What an optimal T2′ certificate looks like

Example 1: vinyl chloride with its H4–C1–C2–Cl dihedral at 150°, in 6-31G

Vinyl chloride (C₂H₃Cl, SMILES C=CCl, with its heavy atoms numbered from the left), turned about its C1–C2 bond so that the dihedral H4–C1–C2–Cl is 150° (from 180°). Its nuclei are fixed at these points, in Å:
C1 0.011 0.273 −1.621
C2 −0.056 −0.503 −0.559
Cl 0.02 0.104 1.049
H4 0.431 −0.096 −2.54
H5 −0.344 1.288 −1.614
H6 −0.165 −1.576 −0.603
We keep 18 electrons in 30 delocalized RHF/6-31G orbitals, and freeze 14 core electrons. They are named by their main parts. Filled in Hartree–Fock: 1 = σ(C1–C2) + σ(C2–Cl) + σ(C2–H6) + s(Cl), 2 = σ(C1–C2) + σ(C1–H4) + σ(C1–H5) − s(Cl), 3 = σ(C1–H4) + σ(C1–H5) − σ(C2–H6) + s(Cl), 4 = σ(C1–C2) − σ(C1–H4) − σ(C2–H6), 5 = σ(C1–C2) − σ(C1–H5) − σ(C2–Cl) + s(Cl), 6 = π(C1–C2) + σ(C1–H4) − σ(C1–H5) + σ(C2–Cl) − σ(C2–H6) − s(Cl) + p(Cl) + p′(Cl), 7 = π(C1–C2) − σ(C1–H4) + σ(C1–H5) − σ(C2–Cl) + p(Cl) + p′(Cl), 8 = p(Cl) − p′(Cl), 9 = π(C1–C2) − p(Cl) − p′(Cl). Empty: 10 = π*(C1–C2) + σ*(C2–Cl), 11 = π*(C1–C2) − σ*(C2–Cl), 12 = σ*(C1–H4) − σ*(C1–H5) + σ*(C2–H6), 13 = σ*(C1–H4) + σ*(C1–H5), 14 = σ*(C1–H4) − σ*(C1–H5) + σ*(C2–Cl) − σ*(C2–H6), 15 = σ*(C1–C2). Outer (empty, and beyond the valence shells): 16–19 = s, px, py, pz on C1; 20–23 = s, px, py, pz on C2; 24–27 = s, px, py, pz on Cl; 28 = s on H4; 29 = s on H5; 30 = s on H6.

H is the Hamiltonian in these orbitals, defined by its integrals rounded to doubles, and E₀ is its lowest singlet energy, in this finite basis and not the continuum. Energies are in millihartree, measured from the Hartree–Fock energy, rounded to −536.85885 hartree. Hartree–Fock means the solution that our iterations reach, which need not be the lowest. Bounds are proved, rounding errors included, and other numbers are only computed. The bounds are rounded outwards, and the windows between them come from the printed numbers. A solve can stop short of its optimum, usually by under 0.1 millihartree, so two solves of the same program can differ slightly.

A lower bound L comes from a semidefinite program that writes H − L as a sum of squares, plus terms that vanish at this electron number and spin. The P, Q and G conditions supply the squares O†O in which O is a sum of terms a_p a_q (P), of terms a†_p a†_q (Q), or of terms a†_p a_q and a constant (G). The T2′ condition supplies (C + u)†(C + u) + (C + v)(C + v)†, whose three-body parts cancel. Here C is a sum of cubic terms a†_p a_q a_r, and u and v are sums of single annihilators. We use the doublet part of T2′, in which C has spin ½ and is a sum of terms E_pq a_r, where E_pq = a†_p↑ a_q↑ + a†_p↓ a_q↓. The dual program minimizes the energy over one- and two-electron density matrices that give the vanishing terms a zero mean and no allowed square a negative one. No real state need have these relaxed density matrices. A square's mean is a quadratic form in its coefficients, so each condition says that this form's matrix has no negative eigenvalue. To write it, we normal-order the terms with respect to Hartree–Fock, and count distinct products of spin-orbital operators as orthonormal.

An upper bound comes from a trial state, for which we try two or more choices of orbitals and starting point, suggested by a rough solve with T2′, and keep the most promising. Apart from the bound, we compute the state's second-order perturbation correction, from a random sample of its terms if there are too many to sum. After the rough solve, each solve starts near the trial state's density matrices or from an earlier solution, so a relaxed value that hardly affects the lower bound can stay too close to the trial state's.

A selected-CI trial state of about 1 million determinants in localized orbitals gives E₀ ≤ −254.7, and second-order perturbation theory would lower its energy by 3.6. P, Q and G give E₀ ≥ −339.7, so the window between the bounds is 85.0 wide. Adding T2′ gives E₀ ≥ −260.7, a window of 6.0.

Where the energy is. The pair energy of two occupied orbitals is the mean of the terms of H that move an electron from each into the empty orbitals.
pair (a selection) | in the trial state | relaxed, with P, Q and G | relaxed, with T2′ too
2,9 | −8.2 | −11.2 | −8.4
3,4 | −8.1 | −10.9 | −8.3
5,6 | −8.8 | −11.0 | −9.1
5,9 | −10.1 | −12.8 | −10.5
6,9 | −10.4 | −12.4 | −10.6
9,9 | −18.0 | −20.9 | −18.4

Where the slack is. The certificate isn't unique, since a conserved quantity such as N̂ times an annihilator can be moved between C and u and v. We move all of those out of C, which makes its coefficients traceless. A block's weight is the sum of its squared coefficients, its rank counts its orthogonal squares that weigh over 1 millihartree, and its slack is the mean of its squares in the trial state. The slacks add up to the window, apart from rounding. A spin multiplet of squares counts once in the rank, and in full in the weight. With T2′, the ranks can depend on how many squares our solver starts with, and need not be what the optimum requires. With P, Q and G alone:
block | rank | weight | slack
singlet P | 221 | 14000 | 7.84
triplet P | 164 | 26000 | 8.70
singlet Q | 27 | 2500 | 5.87
triplet Q | 5 | 380 | 0.90
singlet G | 199 | 31000 | 46.31
triplet G | 119 | 14000 | 15.28
With T2′:
block | rank | weight | slack
singlet P | 88 | 6100 | 0.09
triplet P | 62 | 4100 | 0.01
singlet Q | 7 | 470 | 0.05
triplet Q | 0 | under 1 | 0.00
singlet G | 22 | 2100 | 0.68
triplet G | 11 | 280 | 0.00
T2′ | 32 | 39000 | 5.11

Dressed annihilators. The Hartree–Fock state is annihilated by a_s if s is empty and by a†_s if s is filled. So call a_s the leading term of s, in u if s is empty and in v if it is filled. Let Z be the Gram matrix of the T2′ squares' coefficients, shared equally between the two spins, and let W be its block on the leading terms. Column s of Z W⁻¹ defines a square τ_s with the coefficient 1 on the leading term of s and 0 on the other leading terms. With no repulsion, W could be f − μ on the empty orbitals and μ − f on the filled ones, for the Fock matrix f and a Fermi level μ. The table compares them, for the valence orbitals and one outer orbital of each type. It then gives, in thousandths, the trial state's mean of the leading term's square alone (n_s or 1 − n_s, for one spin), its mean of τ_s, and the mean of τ_s at the relaxed density matrices of P, Q and G, where a negative value is a violation. We start the solver with each W_ss near |f_ss − μ|. We stop it once the bound has settled, so a W_ss that hardly affects the bound can still be well off its optimal value.
orbital (a selection) | f_ss | W_ss | leading term alone | τ_s | τ_s, relaxed
1 | −1173 | 836 | 6.3 | 0.17 | −5.2
2 | −1023 | 686 | 8.6 | 0.24 | −7.2
3 | −796 | 492 | 13.2 | 0.35 | −9.3
4 | −668 | 369 | 14.2 | 0.39 | −8.6
5 | −619 | 328 | 16.3 | 0.46 | −8.9
6 | −548 | 278 | 18.9 | 0.52 | −9.0
7 | −499 | 234 | 13.6 | 0.46 | −4.9
8 | −454 | 188 | 7.9 | 0.39 | −2.0
9 | −360 | 114 | 45.7 | 0.92 | 3.0
10 | 187 | 88 | 47.5 | 0.89 | −9.6
11 | 321 | 205 | 20.9 | 0.51 | −9.9
12 | 560 | 428 | 11.7 | 0.23 | −4.1
13 | 578 | 452 | 11.2 | 0.19 | −4.2
14 | 800 | 628 | 9.8 | 0.18 | −3.0
15 | 901 | 719 | 9.7 | 0.22 | −5.4
16 | 1078 | 960 | 1.3 | 0.07 | −0.6
17 | 811 | 683 | 2.6 | 0.10 | −0.8
24 | 627 | 547 | 3.5 | 0.11 | −1.2
25 | 653 | 580 | 4.7 | 0.11 | −1.1
28 | 846 | 723 | 1.3 | 0.05 | 0.0

Off the diagonal:
orbitals (a selection) | f_st | W_st
12,30 (empty) | 324 | 273
13,29 (empty) | 287 | 244
13,28 (empty) | 266 | 225
14,29 (empty) | −256 | −212

Double excitations. If the state has the amplitude t on the excitation i↑ j↓ → a↑ b↓, then to first order τ_a needs the term −t E_bj a_i and τ_i the term t E_jb a_a, in order to vanish on it. First-order perturbation theory with the diagonal of f gives t = −(ai|bj)/Δ, where Δ = f_aa + f_bb − f_ii − f_jj. The trial state's counterpart is ⟨a†_a↑ a†_b↓ a_j↓ a_i↑⟩.
i,j → a,b (a selection) | (ai|bj) | Δ | first-order t | trial state | coefficient in τ_a | in τ_i
3,3 → 12,12 | 54 | 2712 | −0.020 | −0.025 | 0.022 | −0.022
4,4 → 12,12 | 52 | 2456 | −0.021 | −0.026 | 0.025 | −0.023
5,5 → 11,11 | 35 | 1880 | −0.019 | −0.022 | 0.022 | −0.024
5,5 → 13,13 | 43 | 2394 | −0.018 | −0.023 | 0.022 | −0.021
5,6 → 11,11 | −32 | 1809 | 0.018 | 0.022 | −0.021 | 0.023
6,6 → 11,11 | 55 | 1738 | −0.032 | −0.040 | 0.039 | −0.043
6,9 → 10,10 | 37 | 1282 | −0.029 | −0.042 | 0.045 | −0.044
7,7 → 10,10 | 30 | 1372 | −0.022 | −0.028 | 0.028 | −0.032
7,7 → 25,25 | 45 | 2304 | −0.020 | −0.023 | 0.023 | −0.014
7,9 → 10,10 | 27 | 1233 | −0.022 | −0.040 | 0.041 | −0.034
8,8 → 26,26 | 59 | 2206 | −0.027 | −0.031 | 0.032 | −0.022
9,5 → 10,15 | 47 | 2067 | −0.023 | −0.022 | 0.025 | −0.024
9,6 → 11,10 | 19 | 1416 | −0.013 | −0.024 | 0.022 | −0.025
9,9 → 10,10 | 89 | 1094 | −0.081 | −0.138 | 0.151 | −0.143
9,9 → 11,10 | 30 | 1228 | −0.024 | −0.039 | 0.041 | −0.039
9,9 → 11,11 | 30 | 1362 | −0.022 | −0.025 | 0.033 | −0.027

Other terms. These are the largest coefficients of E_pq a_r in some of the τ_s. Before each we give the integral (sr|pq), to which its product with a†_s contributes.

τ_6:
p,q,r | (sr|pq) | coefficient
27,27,11 | 50 | −0.10
26,26,11 | 41 | −0.09
28,28,4 | −89 | 0.08
25,25,11 | 39 | −0.08
24,24,11 | 38 | −0.08
30,12,30 | 21 | −0.08
13,13,10 | 50 | −0.08
28,13,28 | −21 | 0.07

τ_9:
p,q,r | (sr|pq) | coefficient
17,17,10 | 78 | −0.19
13,13,10 | 85 | −0.17
21,21,10 | −68 | 0.15
16,16,10 | 67 | −0.15
18,18,10 | 59 | −0.15
19,19,10 | 62 | −0.15
9,10,10 | 89 | −0.14
21,10,21 | −36 | 0.13

How the squares rebuild H. The term a†_s↑ a†_p↓ a_q↓ a_r↑ has the coefficient (sr|pq) in H. The T2′ squares supply it through products of a cubic term with a single operator from u or v, which can carry any of the four indices, and through products of two cubic terms. Up to rounding, the parts in each row add up to the integral.
integral (a selection) | value | single s | single r | single p | single q | two cubic terms | P | Q and G
(1,2|1,2) | 112 | 15 | 9 | 15 | 9 | 28 | 0 | 37
(2,3|12,14) | 62 | 15 | 9 | 4 | 7 | 24 | 0 | 3
(3,4|12,14) | −68 | −16 | −14 | −5 | −7 | −24 | 0 | −2
(3,5|3,5) | 89 | 16 | 12 | 16 | 12 | 20 | 1 | 13
(6,11|6,11) | 55 | 13 | 8 | 13 | 8 | 5 | 2 | 7
(8,26|8,26) | 59 | 4 | 19 | 4 | 19 | −2 | 2 | 12
(9,10|12,14) | 63 | 12 | 8 | 1 | 10 | 25 | 0 | 6
(12,14|12,14) | 116 | 4 | 7 | 4 | 7 | 45 | 45 | 4
(13,14|13,14) | 85 | 0 | 3 | 0 | 3 | 23 | 55 | 1

Example 2: vinyl chloride with its H4–C1–C2–Cl dihedral at 100°, in the valence orbitals of 6-31G

The definitions and methods carry over from above, with every symbol now referring to this example.

Vinyl chloride (C₂H₃Cl, SMILES C=CCl, with its heavy atoms numbered from the left), turned about its C1–C2 bond so that the dihedral H4–C1–C2–Cl is 100° (from 180°). Its nuclei are fixed at these points, in Å:
C1 −0.294 0.36 −1.578
C2 −0.361 −0.416 −0.515
Cl 0.311 0.021 1.007
H4 0.444 0.178 −2.339
H5 −0.961 1.191 −1.725
H6 −0.839 −1.384 −0.506
We keep 18 electrons in 15 localized RHF/6-31G valence orbitals, freeze 14 core electrons and leave out everything beyond the span of the intrinsic atomic orbitals (built on a minimal ANO-RCC basis). Filled in Hartree–Fock: 1 = σ(C1–C2), 2 = π(C1–C2), 3 = σ(C1–H4), 4 = σ(C1–H5), 5 = σ(C2–Cl), 6 = σ(C2–H6), 7 = s(Cl), 8 = p(Cl), 9 = p′(Cl). Empty: 10 = σ*(C1–C2), 11 = π*(C1–C2), 12 = σ*(C1–H4), 13 = σ*(C1–H5), 14 = σ*(C2–Cl), 15 = σ*(C2–H6).

Energies are in millihartree, measured from the Hartree–Fock energy, rounded to −536.74141 hartree.

A selected-CI trial state of about 1 million determinants in localized orbitals gives E₀ ≤ −175.6, and second-order perturbation theory would lower its energy by 0.01. P, Q and G give E₀ ≥ −225.4, so the window between the bounds is 49.8 wide. Adding T2′ gives E₀ ≥ −177.1, a window of 1.5.

Where the energy is.
pair (a selection) | in the trial state | relaxed, with P, Q and G | relaxed, with T2′ too
1,1: σ(C1–C2), σ(C1–C2) | −9.0 | −13.6 | −9.1
1,2: σ(C1–C2), π(C1–C2) | −13.0 | −16.8 | −13.2
2,2: π(C1–C2), π(C1–C2) | −37.0 | −37.5 | −36.9
2,5: π(C1–C2), σ(C2–Cl) | −3.7 | −4.7 | −3.7
3,3: σ(C1–H4), σ(C1–H4) | −15.3 | −19.5 | −15.4
3,4: σ(C1–H4), σ(C1–H5) | −2.8 | −4.5 | −2.8
4,4: σ(C1–H5), σ(C1–H5) | −15.4 | −19.6 | −15.5
5,5: σ(C2–Cl), σ(C2–Cl) | −13.5 | −15.8 | −13.6
6,6: σ(C2–H6), σ(C2–H6) | −15.4 | −20.0 | −15.5

Where the slack is. With P, Q and G alone:
block | rank | weight | slack
singlet P | 18 | 1000 | 2.76
triplet P | 4 | 1200 | 2.14
singlet Q | 44 | 5200 | 5.32
triplet Q | 22 | 5400 | 1.76
singlet G | 62 | 13000 | 27.74
triplet G | 34 | 5200 | 9.93
With T2′:
block | rank | weight | slack
singlet P | 3 | 350 | 0.01
triplet P | 0 | under 1 | 0.00
singlet Q | 15 | 2800 | 0.04
triplet Q | 8 | 2200 | 0.01
singlet G | 7 | 850 | 0.12
triplet G | 5 | 110 | 0.00
T2′ | 16 | 14000 | 1.21

Dressed annihilators.
orbital | f_ss | W_ss | leading term alone | τ_s | τ_s, relaxed
1 σ(C1–C2) | −923 | 543 | 9.7 | 0.11 | −5.8
2 π(C1–C2) | −390 | 103 | 154.7 | 1.68 | −6.4
3 σ(C1–H4) | −681 | 377 | 18.2 | 0.18 | −4.1
4 σ(C1–H5) | −677 | 373 | 18.9 | 0.19 | −3.9
5 σ(C2–Cl) | −795 | 472 | 23.9 | 0.20 | −4.2
6 σ(C2–H6) | −745 | 415 | 16.0 | 0.16 | −4.8
7 s(Cl) | −933 | 625 | 2.3 | 0.03 | −0.5
8 p(Cl) | −478 | 192 | 6.6 | 0.19 | −0.1
9 p′(Cl) | −474 | 176 | 1.2 | 0.07 | 0.3
10 σ*(C1–C2) | 864 | 708 | 9.9 | 0.08 | −6.1
11 π*(C1–C2) | 213 | 144 | 150.8 | 1.55 | −8.4
12 σ*(C1–H4) | 636 | 532 | 18.8 | 0.15 | −4.0
13 σ*(C1–H5) | 639 | 536 | 18.6 | 0.14 | −4.0
14 σ*(C2–Cl) | 307 | 223 | 37.1 | 0.48 | −4.6
15 σ*(C2–H6) | 599 | 511 | 16.2 | 0.12 | −4.7

Off the diagonal:
orbitals (a selection) | f_st | W_st
5,7 (occupied) | −239 | 197
5,6 (occupied) | −119 | 100
1,4 (occupied) | −109 | 101
3,4 (occupied) | −107 | 99
11,13 (empty) | −123 | −104
11,12 (empty) | 122 | 102
11,15 (empty) | 99 | 86
11,14 (empty) | −95 | −88

Double excitations.
i,j → a,b (a selection) | (ai|bj) | Δ | first-order t | trial state | coefficient in τ_a | in τ_i
1,1 → 10,10: σ(C1–C2), σ(C1–C2) → σ*(C1–C2), σ*(C1–C2) | 143 | 3574 | −0.040 | −0.054 | 0.051 | −0.050
1,2 → 10,11: σ(C1–C2), π(C1–C2) → σ*(C1–C2), π*(C1–C2) | 107 | 2390 | −0.045 | −0.041 | 0.057 | −0.057
2,2 → 11,11: π(C1–C2), π(C1–C2) → π*(C1–C2), π*(C1–C2) | 138 | 1206 | −0.114 | −0.263 | 0.249 | −0.301
2,2 → 11,12: π(C1–C2), π(C1–C2) → π*(C1–C2), σ*(C1–H4) | −1 | 1629 | 0.001 | 0.046 | −0.060 | 0.055
2,2 → 11,13: π(C1–C2), π(C1–C2) → π*(C1–C2), σ*(C1–H5) | 0 | 1632 | 0.000 | −0.045 | 0.059 | −0.053
2,2 → 11,14: π(C1–C2), π(C1–C2) → π*(C1–C2), σ*(C2–Cl) | −1 | 1300 | 0.001 | −0.070 | 0.058 | −0.067
2,3 → 11,11: π(C1–C2), σ(C1–H4) → π*(C1–C2), π*(C1–C2) | 4 | 1497 | −0.003 | 0.038 | −0.030 | 0.048
2,3 → 11,12: π(C1–C2), σ(C1–H4) → π*(C1–C2), σ*(C1–H4) | 35 | 1920 | −0.018 | −0.028 | 0.031 | −0.036
2,4 → 11,11: π(C1–C2), σ(C1–H5) → π*(C1–C2), π*(C1–C2) | −5 | 1493 | 0.003 | −0.041 | 0.033 | −0.051
2,4 → 11,13: π(C1–C2), σ(C1–H5) → π*(C1–C2), σ*(C1–H5) | 34 | 1919 | −0.018 | −0.029 | 0.031 | −0.037
2,5 → 11,14: π(C1–C2), σ(C2–Cl) → π*(C1–C2), σ*(C2–Cl) | −38 | 1705 | 0.022 | 0.039 | −0.043 | 0.049
2,6 → 11,11: π(C1–C2), σ(C2–H6) → π*(C1–C2), π*(C1–C2) | −1 | 1561 | 0.001 | −0.032 | 0.033 | −0.057
2,8 → 11,11: π(C1–C2), p(Cl) → π*(C1–C2), π*(C1–C2) | −4 | 1294 | 0.003 | 0.040 | −0.038 | 0.014
3,2 → 11,12: σ(C1–H4), π(C1–C2) → π*(C1–C2), σ*(C1–H4) | 13 | 1920 | −0.007 | −0.033 | 0.031 | −0.024
3,3 → 12,12: σ(C1–H4), σ(C1–H4) → σ*(C1–H4), σ*(C1–H4) | 158 | 2634 | −0.060 | −0.090 | 0.079 | −0.076
4,2 → 11,13: σ(C1–H5), π(C1–C2) → π*(C1–C2), σ*(C1–H5) | 13 | 1919 | −0.007 | −0.034 | 0.032 | −0.025
4,4 → 13,13: σ(C1–H5), σ(C1–H5) → σ*(C1–H5), σ*(C1–H5) | 159 | 2632 | −0.060 | −0.091 | 0.079 | −0.077
5,2 → 11,14: σ(C2–Cl), π(C1–C2) → π*(C1–C2), σ*(C2–Cl) | −11 | 1705 | 0.006 | 0.043 | −0.038 | 0.031
5,5 → 14,14: σ(C2–Cl), σ(C2–Cl) → σ*(C2–Cl), σ*(C2–Cl) | 137 | 2204 | −0.062 | −0.095 | 0.076 | −0.097
6,2 → 11,15: σ(C2–H6), π(C1–C2) → π*(C1–C2), σ*(C2–H6) | −15 | 1947 | 0.008 | 0.031 | −0.029 | 0.023
6,6 → 15,15: σ(C2–H6), σ(C2–H6) → σ*(C2–H6), σ*(C2–H6) | 160 | 2688 | −0.060 | −0.089 | 0.076 | −0.074

Other terms.

τ_2, led by π(C1–C2):
p,q,r | (sr|pq) | coefficient
4,4,11: σ(C1–H5), σ(C1–H5), π*(C1–C2) | 110 | −0.31
2,11,11: π(C1–C2), π*(C1–C2), π*(C1–C2) | 138 | −0.30
3,3,11: σ(C1–H4), σ(C1–H4), π*(C1–C2) | 107 | −0.29
13,13,11: σ*(C1–H5), σ*(C1–H5), π*(C1–C2) | 106 | −0.23
6,6,11: σ(C2–H6), σ(C2–H6), π*(C1–C2) | −118 | 0.22
12,12,11: σ*(C1–H4), σ*(C1–H4), π*(C1–C2) | 104 | −0.22
14,14,11: σ*(C2–Cl), σ*(C2–Cl), π*(C1–C2) | −101 | 0.22
15,15,11: σ*(C2–H6), σ*(C2–H6), π*(C1–C2) | −109 | 0.17

τ_11, led by π*(C1–C2):
p,q,r | (sr|pq) | coefficient
4,4,2: σ(C1–H5), σ(C1–H5), π(C1–C2) | 110 | 0.28
3,3,2: σ(C1–H4), σ(C1–H4), π(C1–C2) | 107 | 0.27
11,2,2: π*(C1–C2), π(C1–C2), π(C1–C2) | 138 | 0.25
5,14,8: σ(C2–Cl), σ*(C2–Cl), p(Cl) | −37 | −0.25
13,13,2: σ*(C1–H5), σ*(C1–H5), π(C1–C2) | 106 | 0.21
8,2,2: p(Cl), π(C1–C2), π(C1–C2) | −27 | −0.21
12,12,2: σ*(C1–H4), σ*(C1–H4), π(C1–C2) | 104 | 0.21
8,8,2: p(Cl), p(Cl), π(C1–C2) | −43 | −0.21

How the squares rebuild H.
integral (a selection) | value | single s | single r | single p | single q | two cubic terms | P | Q and G
(1,2|10,11) | 45 | 16 | 2 | 18 | 6 | 4 | 0 | 0
(1,14|10,14) | −21 | −11 | −6 | 0 | −3 | −1 | 0 | 0
(2,8|2,11) | −27 | 3 | −6 | −1 | −16 | −3 | 0 | −4
(4,13|4,13) | 159 | 28 | 41 | 28 | 41 | −18 | 9 | 30
(5,7|14,7) | −35 | 2 | −14 | −5 | −14 | 0 | 0 | −5
(6,11|15,11) | 21 | 9 | 5 | 4 | 2 | 1 | 0 | 0
(6,15|6,15) | 160 | 29 | 39 | 29 | 39 | −16 | 10 | 29
(7,8|7,8) | 100 | 15 | 2 | 15 | 2 | 0 | 0 | 67
(7,9|7,9) | 105 | 10 | 8 | 10 | 8 | −4 | 0 | 73
(10,11|10,11) | 41 | 14 | 1 | 14 | 1 | 2 | 8 | 1
(10,14|10,14) | 25 | 8 | 0 | 8 | 0 | −1 | 9 | 1

Example 3: trans-dichloroethylene with its C2–C3 bond stretched to 1.85 Å, in 6-31G

The definitions and methods carry over from above, with every symbol now referring to this example.

trans-dichloroethylene (C₂H₂Cl₂, SMILES Cl/C=C/Cl, with its heavy atoms numbered from the left), with its C2–C3 bond stretched from 1.32 to 1.85 Å. Its nuclei are fixed at these points, in Å:
Cl1 0.125 −2.33 0
C2 0.617 −0.689 0
C3 −0.617 0.689 0
Cl4 −0.125 2.33 0
H5 1.685 −0.538 0
H6 −1.685 0.538 0
We keep 24 electrons in 36 localized RHF/6-31G orbitals, and freeze 24 core electrons. Filled in Hartree–Fock: 1 = s(Cl1), 2 = p(Cl1), 3 = pz(Cl1), 4 = σ(Cl1–C2), 5 = σ(C2–C3), 6 = πz(C2–C3), 7 = σ(C2–H5), 8 = σ(C3–Cl4), 9 = σ(C3–H6), 10 = s(Cl4), 11 = p(Cl4), 12 = pz(Cl4). Empty: 13 = σ*(Cl1–C2), 14 = σ*(C2–C3), 15 = πz*(C2–C3), 16 = σ*(C2–H5), 17 = σ*(C3–Cl4), 18 = σ*(C3–H6). Outer (empty, and beyond the valence shells): 19–22 = s, px, py, pz on Cl1; 23–26 = s, px, py, pz on C2; 27–30 = s, px, py, pz on C3; 31–34 = s, px, py, pz on Cl4; 35 = s on H5; 36 = s on H6.

Energies are in millihartree, measured from the Hartree–Fock energy, rounded to −995.57765 hartree.

A selected-CI trial state of about 500,000 determinants in localized orbitals gives E₀ ≤ −351.3, and second-order perturbation theory would lower its energy by 9.6. P, Q and G give E₀ ≥ −474.4, so the window between the bounds is 123.1 wide. Adding T2′ gives E₀ ≥ −366.8, a window of 15.5.

Where the energy is.
pair (a selection) | in the trial state | relaxed, with P, Q and G | relaxed, with T2′ too
4,4: σ(Cl1–C2), σ(Cl1–C2) | −13.3 | −17.5 | −13.7
5,5: σ(C2–C3), σ(C2–C3) | −21.7 | −29.2 | −22.6
5,6: σ(C2–C3), πz(C2–C3) | −29.8 | −37.0 | −30.8
6,6: πz(C2–C3), πz(C2–C3) | −46.4 | −48.1 | −46.2
6,7: πz(C2–C3), σ(C2–H5) | −7.0 | −10.4 | −7.5
9,9: σ(C3–H6), σ(C3–H6) | −17.3 | −24.6 | −18.0

Where the slack is. With P, Q and G alone:
block | rank | weight | slack
singlet P | 270 | 12000 | 10.54
triplet P | 197 | 24000 | 7.84
singlet Q | 47 | 3600 | 9.67
triplet Q | 16 | 1100 | 3.25
singlet G | 285 | 37000 | 70.35
triplet G | 173 | 15000 | 21.31
With T2′:
block | rank | weight | slack
singlet P | 94 | 5000 | 0.19
triplet P | 52 | 2500 | 0.01
singlet Q | 14 | 1300 | 0.20
triplet Q | 2 | 42 | 0.00
singlet G | 37 | 3100 | 2.00
triplet G | 13 | 260 | 0.00
T2′ | 39 | 44000 | 13.00

Dressed annihilators.
orbital (a selection) | f_ss | W_ss | leading term alone | τ_s | τ_s, relaxed
1 s(Cl1) | −949 | 611 | 5.7 | 0.44 | −5.5
2 p(Cl1) | −494 | 177 | 6.6 | 0.83 | −3.6
3 pz(Cl1) | −493 | 180 | 11.3 | 0.99 | −3.8
4 σ(Cl1–C2) | −848 | 495 | 16.7 | 0.93 | −10.7
5 σ(C2–C3) | −658 | 306 | 35.9 | 1.68 | −21.4
6 πz(C2–C3) | −355 | 74 | 142.4 | 3.71 | −8.9
7 σ(C2–H5) | −794 | 424 | 13.6 | 0.79 | −10.7
8 σ(C3–Cl4) | −848 | 495 | 16.7 | 0.93 | −10.7
9 σ(C3–H6) | −794 | 424 | 13.6 | 0.79 | −10.7
10 s(Cl4) | −949 | 611 | 5.7 | 0.44 | −5.5
11 p(Cl4) | −494 | 177 | 6.6 | 0.82 | −3.6
12 pz(Cl4) | −493 | 180 | 11.3 | 0.99 | −3.8
13 σ*(Cl1–C2) | 305 | 236 | 17.8 | 1.06 | −8.1
14 σ*(C2–C3) | 288 | 214 | 36.0 | 1.86 | −13.9
15 πz*(C2–C3) | 65 | 60 | 146.9 | 3.89 | −28.1
16 σ*(C2–H5) | 581 | 489 | 10.8 | 0.50 | −4.5
17 σ*(C3–Cl4) | 305 | 236 | 17.8 | 1.06 | −8.1
18 σ*(C3–H6) | 581 | 489 | 10.8 | 0.50 | −4.5
19 outer s(Cl1) | 606 | 567 | 3.2 | 0.22 | −1.2
20 outer px(Cl1) | 633 | 601 | 4.3 | 0.22 | −1.0
23 outer s(C2) | 1102 | 1000 | 1.2 | 0.17 | −0.8
24 outer px(C2) | 960 | 885 | 1.7 | 0.21 | −1.4
35 outer s(H5) | 833 | 739 | 1.1 | 0.14 | 0.0

Off the diagonal:
orbitals (a selection) | f_st | W_st
1,4 (occupied) | −244 | 216
8,9 (occupied) | −130 | 112
5,7 (occupied) | −97 | 80
4,5 (occupied) | −82 | 67
18,36 (empty) | 394 | 327
24,28 (empty) | −153 | −137
13,21 (empty) | −122 | −93
17,29 (empty) | −119 | −83

Double excitations.
i,j → a,b (a selection) | (ai|bj) | Δ | first-order t | trial state | coefficient in τ_a | in τ_i
1,1 → 13,13: s(Cl1), s(Cl1) → σ*(Cl1–C2), σ*(Cl1–C2) | 49 | 2508 | −0.020 | −0.023 | 0.021 | −0.030
3,6 → 15,15: pz(Cl1), πz(C2–C3) → πz*(C2–C3), πz*(C2–C3) | −9 | 978 | 0.009 | 0.050 | −0.058 | 0.061
4,4 → 13,13: σ(Cl1–C2), σ(Cl1–C2) → σ*(Cl1–C2), σ*(Cl1–C2) | 137 | 2306 | −0.059 | −0.079 | 0.074 | −0.078
4,6 → 13,15: σ(Cl1–C2), πz(C2–C3) → σ*(Cl1–C2), πz*(C2–C3) | −44 | 1573 | 0.028 | 0.024 | −0.027 | 0.025
5,5 → 14,14: σ(C2–C3), σ(C2–C3) → σ*(C2–C3), σ*(C2–C3) | 158 | 1892 | −0.084 | −0.116 | 0.113 | −0.111
5,6 → 14,15: σ(C2–C3), πz(C2–C3) → σ*(C2–C3), πz*(C2–C3) | 119 | 1366 | −0.087 | −0.079 | 0.111 | −0.107
6,4 → 13,15: πz(C2–C3), σ(Cl1–C2) → σ*(Cl1–C2), πz*(C2–C3) | −12 | 1573 | 0.008 | 0.021 | −0.015 | 0.023
6,5 → 14,15: πz(C2–C3), σ(C2–C3) → σ*(C2–C3), πz*(C2–C3) | 23 | 1366 | −0.017 | −0.057 | 0.037 | −0.058
6,6 → 14,14: πz(C2–C3), πz(C2–C3) → σ*(C2–C3), σ*(C2–C3) | 24 | 1286 | −0.019 | −0.024 | 0.052 | −0.028
6,6 → 15,15: πz(C2–C3), πz(C2–C3) → πz*(C2–C3), πz*(C2–C3) | 150 | 840 | −0.179 | −0.296 | 0.342 | −0.330
6,9 → 15,18: πz(C2–C3), σ(C3–H6) → πz*(C2–C3), σ*(C3–H6) | −41 | 1795 | 0.023 | 0.021 | −0.024 | 0.026
7,7 → 35,35: σ(C2–H5), σ(C2–H5) → outer s(H5), outer s(H5) | 67 | 3254 | −0.021 | −0.022 | 0.020 | −0.017
9,6 → 15,18: σ(C3–H6), πz(C2–C3) → πz*(C2–C3), σ*(C3–H6) | −16 | 1795 | 0.009 | 0.023 | −0.024 | 0.017
9,9 → 18,18: σ(C3–H6), σ(C3–H6) → σ*(C3–H6), σ*(C3–H6) | 154 | 2750 | −0.056 | −0.076 | 0.065 | −0.057
11,11 → 32,32: p(Cl4), p(Cl4) → outer px(Cl4), outer px(Cl4) | 65 | 2254 | −0.029 | −0.034 | 0.035 | −0.021
11,12 → 32,34: p(Cl4), pz(Cl4) → outer px(Cl4), outer pz(Cl4) | 49 | 2255 | −0.022 | −0.024 | 0.025 | −0.015
12,12 → 34,34: pz(Cl4), pz(Cl4) → outer pz(Cl4), outer pz(Cl4) | 68 | 2256 | −0.030 | −0.035 | 0.036 | −0.014

Other terms.

τ_3, led by pz(Cl1):
p,q,r | (sr|pq) | coefficient
22,22,3: outer pz(Cl1), outer pz(Cl1), pz(Cl1) | 403 | −0.22
19,19,3: outer s(Cl1), outer s(Cl1), pz(Cl1) | 387 | −0.20
20,20,3: outer px(Cl1), outer px(Cl1), pz(Cl1) | 367 | −0.19
21,21,3: outer py(Cl1), outer py(Cl1), pz(Cl1) | 352 | −0.19
1,1,3: s(Cl1), s(Cl1), pz(Cl1) | 513 | −0.18
2,2,3: p(Cl1), p(Cl1), pz(Cl1) | 463 | −0.16
1,1,15: s(Cl1), s(Cl1), πz*(C2–C3) | −68 | 0.14
3,3,15: pz(Cl1), pz(Cl1), πz*(C2–C3) | −59 | 0.12

τ_6, led by πz(C2–C3):
p,q,r | (sr|pq) | coefficient
30,30,15: outer pz(C3), outer pz(C3), πz*(C2–C3) | −116 | 0.38
26,26,15: outer pz(C2), outer pz(C2), πz*(C2–C3) | 116 | −0.38
6,15,15: πz(C2–C3), πz*(C2–C3), πz*(C2–C3) | 150 | −0.33
9,9,15: σ(C3–H6), σ(C3–H6), πz*(C2–C3) | −136 | 0.32
7,7,15: σ(C2–H5), σ(C2–H5), πz*(C2–C3) | 136 | −0.32
30,15,30: outer pz(C3), πz*(C2–C3), outer pz(C3) | −48 | 0.29
26,15,26: outer pz(C2), πz*(C2–C3), outer pz(C2) | 48 | −0.29
18,18,15: σ*(C3–H6), σ*(C3–H6), πz*(C2–C3) | −123 | 0.29

τ_18, led by σ*(C3–H6):
p,q,r | (sr|pq) | coefficient
9,9,18: σ(C3–H6), σ(C3–H6), σ*(C3–H6) | 645 | 0.08
18,18,9: σ*(C3–H6), σ*(C3–H6), σ(C3–H6) | −19 | −0.07
18,9,9: σ*(C3–H6), σ(C3–H6), σ(C3–H6) | 154 | 0.07
18,9,28: σ*(C3–H6), σ(C3–H6), outer px(C3) | 52 | 0.05
36,36,9: outer s(H6), outer s(H6), σ(C3–H6) | −105 | −0.05
28,18,18: outer px(C3), σ*(C3–H6), σ*(C3–H6) | 47 | 0.05
36,36,18: outer s(H6), outer s(H6), σ*(C3–H6) | 496 | 0.05
18,9,27: σ*(C3–H6), σ(C3–H6), outer s(C3) | −44 | −0.05

How the squares rebuild H.
integral (a selection) | value | single s | single r | single p | single q | two cubic terms | P | Q and G
(5,14|5,14) | 158 | 33 | 25 | 33 | 25 | 9 | 2 | 31
(6,15|26,15) | −67 | −7 | −2 | −21 | 1 | −20 | 0 | −19
(7,16|7,16) | 154 | 23 | 36 | 23 | 36 | −7 | 18 | 23
(7,35|16,35) | −70 | −10 | −23 | 1 | −23 | 1 | −16 | −1
(10,11|10,11) | 104 | 17 | 7 | 17 | 7 | 0 | 0 | 57
(10,11|31,32) | 62 | 32 | 9 | 4 | 10 | 6 | 0 | 0
(10,12|10,12) | 101 | 14 | 4 | 14 | 4 | −1 | 0 | 65
(10,12|10,34) | −36 | −8 | −1 | −10 | −13 | 1 | 0 | −4
(10,12|31,34) | 64 | 32 | 10 | 4 | 12 | 5 | 0 | 0
(16,35|16,35) | 87 | −5 | −20 | −5 | −20 | −7 | 144 | 1
(23,26|23,26) | 73 | 6 | 2 | 6 | 2 | 12 | 46 | 0